Ising model on the square lattice of alternating rows, with J₁, J₁′, J₁″, J₂, J₃ and J₃‴

The infinite square lattice of alternating rows consists of the integer points (x, y), of type A for even y and B for odd y, with metric R² = x² + y². Each site has a spin σ = ±1, and H = Σ J σᵢσⱼ, counting each pair once, with couplings labelled by symmetry class.

class | R² | example | pairs per site
1 | 1 | (0,0) to (0,1), A–B | 1
1′ | 1 | (0,0) to (1,0), A–A | 1/2
1″ | 1 | (0,1) to (1,1), B–B | 1/2
2 | 2 | (0,0) to (1,1), A–B | 2
3 | 4 | (0,0) to (0,2), A–A, ends share 1 class-1 neighbour | 1/2
3‴ | 4 | (0,1) to (2,1), B–B, ends share no class-1 neighbours | 1/2

Bound the ground-state energy per site, E₀, for (J₁, J₁′, J₁″, J₂, J₃, J₃‴) = (4, 2, 3, 2, 4, 2), (3, −3, −1, −3, 3, 3), (3, 2, 1, 1, −1, 1) and (10, 11, 5, 4, 6, −4).

With spatial averages C = ⟨σᵢσⱼ⟩, the energy per site is E = J₁C₁ + (1/2)J₁′C₁′ + (1/2)J₁″C₁″ + 2J₂C₂ + (1/2)J₃C₃ + (1/2)J₃‴C₃‴. An inequality that holds in every state of a small cluster can be averaged over all the cluster's symmetry images. That makes it a linear constraint on these moments in any configuration, periodic or not. Below, a, b, c, … are the values on a cluster's sites, in order, and brackets give the classes of their pairs. Each step adds a constraint that the last optimum violates, and minimizes E again. The steps were picked from a wider search, with the final certificate known.

For (4, 2, 3, 2, 4, 2), E = 4C₁ + C₁′ + (3/2)C₁″ + 4C₂ + 2C₃ + C₃‴. Term by term, E ≥ −27/2 at the moments (C₁, C₁′, C₁″, C₂, C₃, C₃‴) = (−1, −1, −1, −1, −1, −1).
On the straight row a (0,0), b (0,1), c (0,2) [ab, bc in class 1; ac in 3], ⟨(a+b+c)²⟩ = 3 + 4C₁ + 2C₃ ≥ 1, as the sum is odd, so L₁ = 1 + 2C₁ + C₃ ≥ 0. It was −2 at the last optimum; now linear programming gives E ≥ −19/2 at (−1, −1, −1, −1, 1, −1).
On the right triangle a (1,0), b (0,1), c (2,1) [ab, ac in 2; bc in 3‴], (a+b+c)² ≥ 1 gives L₂ = 1 + 2C₂ + C₃‴ ≥ 0. It was −2; now E ≥ −15/2 at (−1, −1, −1, −1, 1, 1).
On (0,0), (0,1), (1,1) [ab in 1; bc in 1″; ac in 2], (a+b+c)² ≥ 1 gives L₃ = 1 + C₁ + C₁″ + C₂ ≥ 0. It was −2; now E ≥ −6 at (0, −1, 0, −1, −1, 1).
On (0,0), (1,0), (0,1) [ac in 1; ab in 1′; bc in 2], (a+b+c)² ≥ 1 gives L₄ = 1 + C₁ + C₁′ + C₂ ≥ 0. It was −1; now E ≥ −11/2 at (0, −1, −1, 0, −1, −1).
On (0,1), (1,1), (2,1) [ab, bc in 1″; ac in 3‴], (a+b+c)² ≥ 1 gives L₅ = 1 + 2C₁″ + C₃‴ ≥ 0. It was −2; now E ≥ −21/4 at (0, −1/2, −1/2, −1/2, −1, 0).
On (0,0), (1,1), (0,2) [ab, bc in 2; ac in 3], (a+b+c)² ≥ 1 gives L₆ = 1 + 2C₂ + C₃ ≥ 0. It was −1; now E ≥ −9/2 at (−1/3, −1/3, −1/3, −1/3, −1/3, −1/3).
On the centred square a (0,0), b (−1,1), c (0,1), d (1,1), e (0,2) [ac, ce in 1; bc, cd in 1″; ab, ad, be, de in 2; ae in 3; bd in 3‴], ⟨(a+b+c+d+e)²⟩ = 5 + 4C₁ + 4C₁″ + 8C₂ + 2C₃ + 2C₃‴ ≥ 1, so L₇ = 2 + 2C₁ + 2C₁″ + 4C₂ + C₃ + C₃‴ ≥ 0. It was −4/3; now E ≥ −4 at (0, −1, 0, 0, −1, −1).
The certificate is E + 4 = (3/4)L₁ + L₄ + (3/4)L₇ + (1/2)(1 + C₃) + (1/4)(1 + C₃‴), in which no term is negative. From above, a search of periodic cells suggests σ = −1 only where 2x − y ≡ 0, 1, 3, 4 mod 8 (8-site cell). Per cell 4 of 8, 4 of 4, 2 of 4, 8 of 16, 4 of 4 and 4 of 4 pairs are antiparallel, which matches the optimum, so E₀ = −4.
Relative to the ordering energy (a uniformly random configuration’s energy minus this one’s), 4, the gap went 238%, 138%, 88%, 50%, 38%, 31%, 13%, 0, and dropping one constraint reopens it to 38% (L₁), 13% (L₄) or 13% (L₇). For general couplings the multipliers are (2J₁ + J₁″ − 4J₂)/4 on L₁, 2J₂ − J₁″ on L₄, J₁″/4 on L₇, (J₁′ + 2J₁″ − 4J₂)/2 on (1 + C₁′), (2J₂ + J₃ − J₁ − J₁″)/2 on (1 + C₃) and (2J₃‴ − J₁″)/4 on (1 + C₃‴). Varying J₂ alone, the proof holds for 3/2 ≤ J₂ ≤ 2.

For (3, −3, −1, −3, 3, 3), E = 3C₁ − (3/2)C₁′ − (1/2)C₁″ − 6C₂ + (3/2)C₃ + (3/2)C₃‴. With L₁ to L₇, E ≥ −11 at (−1, 1, 1, 1, 1, −1).
On the sites of L₂, (b+c−a)² ≥ 1 gives L₈ = 1 − 2C₂ + C₃‴ ≥ 0. It was −2; now E ≥ −8 at (−1, 1, 1, 1, 1, 1).
On the sites of L₄, (a−b+c)² ≥ 1 gives L₉ = 1 + C₁ − C₁′ − C₂ ≥ 0. It was −2; now E ≥ −13/2 at (0, 0, 1, 1, −1, 1).
On the sites of L₆, (a−b+c)² ≥ 1 gives L₁₀ = 1 − 2C₂ + C₃ ≥ 0. It was −2; now E ≥ −5 at (−1, −1, 1, 1, 1, 1).
On the sites of L₃, (a+b−c)² ≥ 1 gives L₁₁ = 1 + C₁ − C₁″ − C₂ ≥ 0. It was −2, but (0, 1, 1, 0, −1, −1) still reaches −5.
On the sites of L₅, (a−b+c)² ≥ 1 gives L₁₂ = 1 − 2C₁″ + C₃‴ ≥ 0. It was −2; now E ≥ −14/3 at (−1/3, 1/3, 1/3, 1/3, −1/3, −1/3).
On the sites of L₇, ⟨(a−b+c−d+e)²⟩ = 5 + 4C₁ − 4C₁″ − 8C₂ + 2C₃ + 2C₃‴ ≥ 1, so L₁₃ = 2 + 2C₁ − 2C₁″ − 4C₂ + C₃ + C₃‴ ≥ 0. It was −4/3; now E ≥ −9/2 at (0, 1, 0, 0, −1, −1).
The certificate is E + 9/2 = (5/8)L₅ + (5/4)L₉ + (5/8)L₁₀ + (7/8)L₁₃ + (1/4)(1 − C₁′). Take σ = −1 only at (0,−1), (0,0), (1,0), (2,0), (3,0), (0,1), (1,1), (1,3), with periods (4,0), (2,4) (16-site cell). Per cell 8 of 16, 0 of 8, 4 of 8, 16 of 32, 8 of 8 and 8 of 8 pairs are antiparallel, which matches the optimum, so E₀ = −9/2.
Relative to the ordering energy, 9/2, the gap went 144%, 78%, 44%, 11%, 11%, 3.7%, 0, and dropping one constraint reopens it to 56% (L₉), 22% (L₁₀) or 3.7% (L₁₃). Dropping just L₅ costs nothing. For general couplings the multipliers are (J₁″ + 2J₃‴)/8 on L₅, (4J₁ + J₁″ − 2J₃‴)/4 on L₉, (J₁″ − 4J₁ − 8J₂ − 2J₃‴)/8 on L₁₀, (2J₃‴ − J₁″)/8 on L₁₃, (2J₃‴ − 4J₁ − 2J₁′ − J₁″)/4 on (1 − C₁′) and (J₁ + 2J₂ + J₃)/2 on (1 + C₃). Varying J₃‴ alone, the proof holds for 5/2 ≤ J₃‴ ≤ 11/2. Below 5/2 the structure is beaten by σ = −1 only where x + y ≡ 0 mod 2 (4-site cell), with moments (−1, −1, −1, 1, 1, 1).

For (3, 2, 1, 1, −1, 1), E = 3C₁ + C₁′ + (1/2)C₁″ + 2C₂ − (1/2)C₃ + (1/2)C₃‴. With L₁ to L₁₃, E ≥ −4 at (−1, 0, 0, 0, 1, −1).
The certificate is E + 4 = (1/4)L₂ + (1/2)L₃ + L₄ + (3/2)(1 + C₁) + (1/2)(1 − C₃) + (1/4)(1 + C₃‴). Take σ = −1 only where x + 2y ≡ 0, 1 mod 4 (8-site cell). Per cell 8 of 8, 2 of 4, 2 of 4, 8 of 16, 0 of 4 and 4 of 4 pairs are antiparallel, which matches the optimum, so E₀ = −4.
Relative to the ordering energy, 4, dropping one constraint reopens the gap to 38% (L₄). Dropping just L₂ or L₃ costs nothing. As C₁″ = −(1/2)L₂ + L₃ − (1 + C₁) + (1/2)(1 + C₃‴), any configuration within ε of E₀ has −2ε ≤ C₁″ ≤ 2ε.

For (10, 11, 5, 4, 6, −4), E = 10C₁ + (11/2)C₁′ + (5/2)C₁″ + 8C₂ + 3C₃ − 2C₃‴. With L₁ to L₁₃, E ≥ −13 at (0, −1, −1, 0, −1, 1).
The certificate is E + 13 = L₁ + (5/2)L₃ + (11/2)L₄ + 2(1 + C₃) + 2(1 − C₃‴). Take σ = −1 only where 2x + y ≡ 0, 3 mod 4 (4-site cell). Per cell 2 of 4, 2 of 2, 2 of 2, 4 of 8, 2 of 2 and 0 of 2 pairs are antiparallel, which matches the optimum, so E₀ = −13.
Relative to the ordering energy, 13, dropping one constraint reopens the gap to 15% (L₁) or 54% (L₄). Dropping just L₃ costs nothing. The simpler choice of σ = −1 on type A and σ = +1 on type B has moments (−1, 1, 1, −1, 1, 1), so the certificate's nonzero term is 1 + C₃ = 2, and it lies 2·2 = 4 above the lower bound.

The searches whose results were kept took 0.5 s.